Sharing out the kinetic energy in H₉⁸⁺ as a piece of the honeycomb lattice

Nuclei 1–9, each of charge 1, are fixed in the xy plane at (0,1), (0,3), (1,0), (1,4), (3,0), (3,2), (3,4), (4,1) and (4,3), with x in units of 0.3 and y in units of 0.3√3. An electron in ℝ³, at distances r₁, …, r₉ from them, has H = −½Δ − 1/r₁ − … − 1/r₉ in atomic units. How well do fragments of fewer than 9 nuclei bound its ground energy E from below?

Bounds are rounded outwards (lower ones down, upper ones up). Gaps, and the percentages of them closed, come from the printed bounds.

The point group C₂v makes the sites within {1,2}, {3,4}, {5,7} and {8,9} equivalent. The distances are
site | to 1,2 | to 3,4 | to 5,7 | to 6 | to 8,9
1 | 1.04 | 0.6, 1.59 | 1.04, 1.8 | 1.04 | 1.2, 1.59
3 | 0.6, 1.59 | 2.08 | 0.6, 2.16 | 1.2 | 1.04, 1.8
5 | 1.04, 1.8 | 0.6, 2.16 | 2.08 | 1.04 | 0.6, 1.59
6 | 1.04 (×2) | 1.2 (×2) | 1.04 (×2) | – | 0.6 (×2)
8 | 1.2, 1.59 | 1.04, 1.8 | 0.6, 1.59 | 0.6 | 1.04

If H is an average of Hamiltonians with charges on fewer sites, E is at least the average of their ground energies, since H's ground state is a trial state for each of these fragments. If each fragment's weight is shared among its images under C₂v, it's enough to match the total charges 2 on {1,2}, 2 on {3,4}, 2 on {5,7}, 1 on {6} and 2 on {8,9}. Single atoms do best with charge 9 each and the weights 2/9, 2/9, 2/9, 1/9 and 2/9, which gives E ≥ −40.5. For more sites, a search with linear programs picks weights, and charges in steps of 0.5. Beyond pairs it skips some sets of sites, favouring the most spread out. Pairs are certified in spheroidal coordinates, larger fragments by Birman–Schwinger.

With nearest-neighbour pairs:
−½Δ − 5/r₁ − 4/r₃ (sites 0.6 apart) ≥ −19.94, weight 2/5
−½Δ − 4/r₃ − 5/r₅ (sites 0.6 apart) ≥ −19.94, weight 1/10
−½Δ − 5/r₅ − 4/r₈ (sites 0.6 apart) ≥ −19.94, weight 3/10
−½Δ − 5/r₆ − 4/r₈ (sites 0.6 apart) ≥ −19.94, weight 1/5
The charges add up: (2/5)(5) = 2 on {1,2}; (2/5)(4) + (1/10)(4) = 2 on {3,4}; (1/10)(5) + (3/10)(5) = 2 on {5,7}; (1/5)(5) = 1 on {6}; (3/10)(4) + (1/5)(4) = 2 on {8,9}. So E ≥ −(2/5)(19.94) − (1/10)(19.94) − (3/10)(19.94) − (1/5)(19.94) ≥ −19.94.

With all pairs:
−½Δ − 4.5/r₁ − 4.5/r₉ (sites 1.59 apart) ≥ −13.07, weight 4/9
−½Δ − 4.5/r₃ − 4.5/r₆ (sites 1.2 apart) ≥ −14.25, weight 2/9
−½Δ − 4.5/r₃ − 4.5/r₇ (sites 2.16 apart) ≥ −12.22, weight 2/9
−½Δ − 4.5/r₅ − 4.5/r₇ (sites 2.08 apart) ≥ −12.31, weight 1/9
The charges add up: (4/9)(4.5) = 2 on {1,2}; (2/9)(4.5) + (2/9)(4.5) = 2 on {3,4}; (2/9)(4.5) + (1/9)(9) = 2 on {5,7}; (2/9)(4.5) = 1 on {6}; (4/9)(4.5) = 2 on {8,9}. So E ≥ −(4/9)(13.07) − (2/9)(14.25) − (2/9)(12.22) − (1/9)(12.31) ≥ −13.06.

With triples:
−½Δ − 3/r₁ − 3/r₇ − 3/r₈ (sites 1.8, 1.2, 1.59 apart) ≥ −9.44, weight 2/3
−½Δ − 3/r₃ − 3/r₄ − 3/r₆ (sites 2.08, 1.2, 1.2 apart) ≥ −9.82, weight 1/3
The charges add up: (2/3)(3) = 2 on {1,2}; (1/3)(6) = 2 on {3,4}; (2/3)(3) = 2 on {5,7}; (1/3)(3) = 1 on {6}; (2/3)(3) = 2 on {8,9}. So E ≥ −(2/3)(9.44) − (1/3)(9.82) ≥ −9.57.

With quadruples:
−½Δ − 1.5/r₁ − 2.5/r₄ − 2/r₅ − 2/r₆ (sites 1.59, 1.04, 1.04, 2.16, 1.2, 1.04 apart) ≥ −7.83, weight 63/296
−½Δ − 2/r₁ − 3/r₄ − 2.5/r₅ − 2/r₆ ≥ −9.58, weight 9/592
−½Δ − 2.5/r₁ − 2.5/r₄ − 2.5/r₅ − 2.5/r₉ (sites 1.59, 1.04, 1.59, 2.16, 1.04, 1.59 apart) ≥ −9.53, weight 1/8
−½Δ − 2.5/r₁ − 2.5/r₄ − 2.5/r₈ − 2/r₉ (sites 1.59, 1.2, 1.59, 1.8, 1.04, 1.04 apart) ≥ −9.39, weight 47/148
−½Δ − 2/r₁ − 2/r₅ − 2/r₆ − 2.5/r₇ (sites 1.04, 1.04, 1.8, 1.04, 2.08, 1.04 apart) ≥ −8.56, weight 161/592
−½Δ − 2.5/r₃ − 3/r₄ − 2.5/r₈ − 2/r₉ (sites 2.08, 1.04, 1.8, 1.8, 1.04, 1.04 apart) ≥ −9.80, weight 17/296
The charges add up: (63/296)(1.5) + (9/592)(2) + (1/8)(2.5) + (47/148)(2.5) + (161/592)(2) = 2 on {1,2}; (63/296)(2.5) + (9/592)(3) + (1/8)(2.5) + (47/148)(2.5) + (17/296)(5.5) = 2 on {3,4}; (63/296)(2) + (9/592)(2.5) + (1/8)(2.5) + (161/592)(4.5) = 2 on {5,7}; (63/296)(2) + (9/592)(2) + (161/592)(2) = 1 on {6}; (1/8)(2.5) + (47/148)(4.5) + (17/296)(4.5) = 2 on {8,9}. So E ≥ −(63/296)(7.83) − (9/592)(9.58) − (1/8)(9.53) − (47/148)(9.39) − (161/592)(8.56) − (17/296)(9.80) ≥ −8.88.

All 9 nuclei together, with 10 Sturmian shells each, give −8.4765 ≤ E ≤ −8.4678 in 1.3 s. Gaps are measured from −8.4678.
fragments | site sets tried | lower | gap/(−E) | previous gap closed | added time
atoms | 5 | −40.5 | 378% | – | –
nearest-neighbour pairs | 4 | −19.94 | 135% | 64% | 0.3 s
all pairs | 20 | −13.06 | 54% | 60% | 0.4 s
triples | 16 | −9.57 | 13% | 76% | 9.1 s
quadruples | 12 | −8.88 | 4.9% | 63% | 44 s

By weight, the chosen pairs are 1.68 apart, against 1.26 over all 36 pairs. Searching again without one pair and its equivalents takes −13.06 to −13.17 for {1,9}, −13.16 for {3,6}, −13.10 for {5,7} and −13.08 for {3,7}. The pair bound lets each fragment choose its own state, with these uncertified moments:
state | ⟨−½Δ⟩ | ⟨1/r⟩ at 1,2 | ⟨1/r⟩ at 3,4 | ⟨1/r⟩ at 5,7 | ⟨1/r⟩ at 6 | ⟨1/r⟩ at 8,9
{1,9}, charges 4.5, 4.5 | 9.66 | 2.53 | – | – | – | 2.53
{3,6}, charges 4.5, 4.5 | 9.07 | – | 2.59 | – | 2.59 | –
{3,7}, charges 4.5, 4.5 | 10.0 | – | 2.47 | 2.47 | – | –
{5,7}, charges 4.5, 4.5 | 10.0 | – | – | 2.48 | – | –
all 9 | 2.0 | 1.07 | 0.956 | 1.03 | 1.73 | 1.32
On average they pay 9.64 of kinetic energy for 22.7 of attraction, where the real state pays 2.0 for 10.5.

The nuclei repel by at least 34.17, so the −19.94 from nearest-neighbour pairs, unlike the atoms' bound, puts this geometry above −0.5, the energy of hydrogen and 8 distant bare nuclei.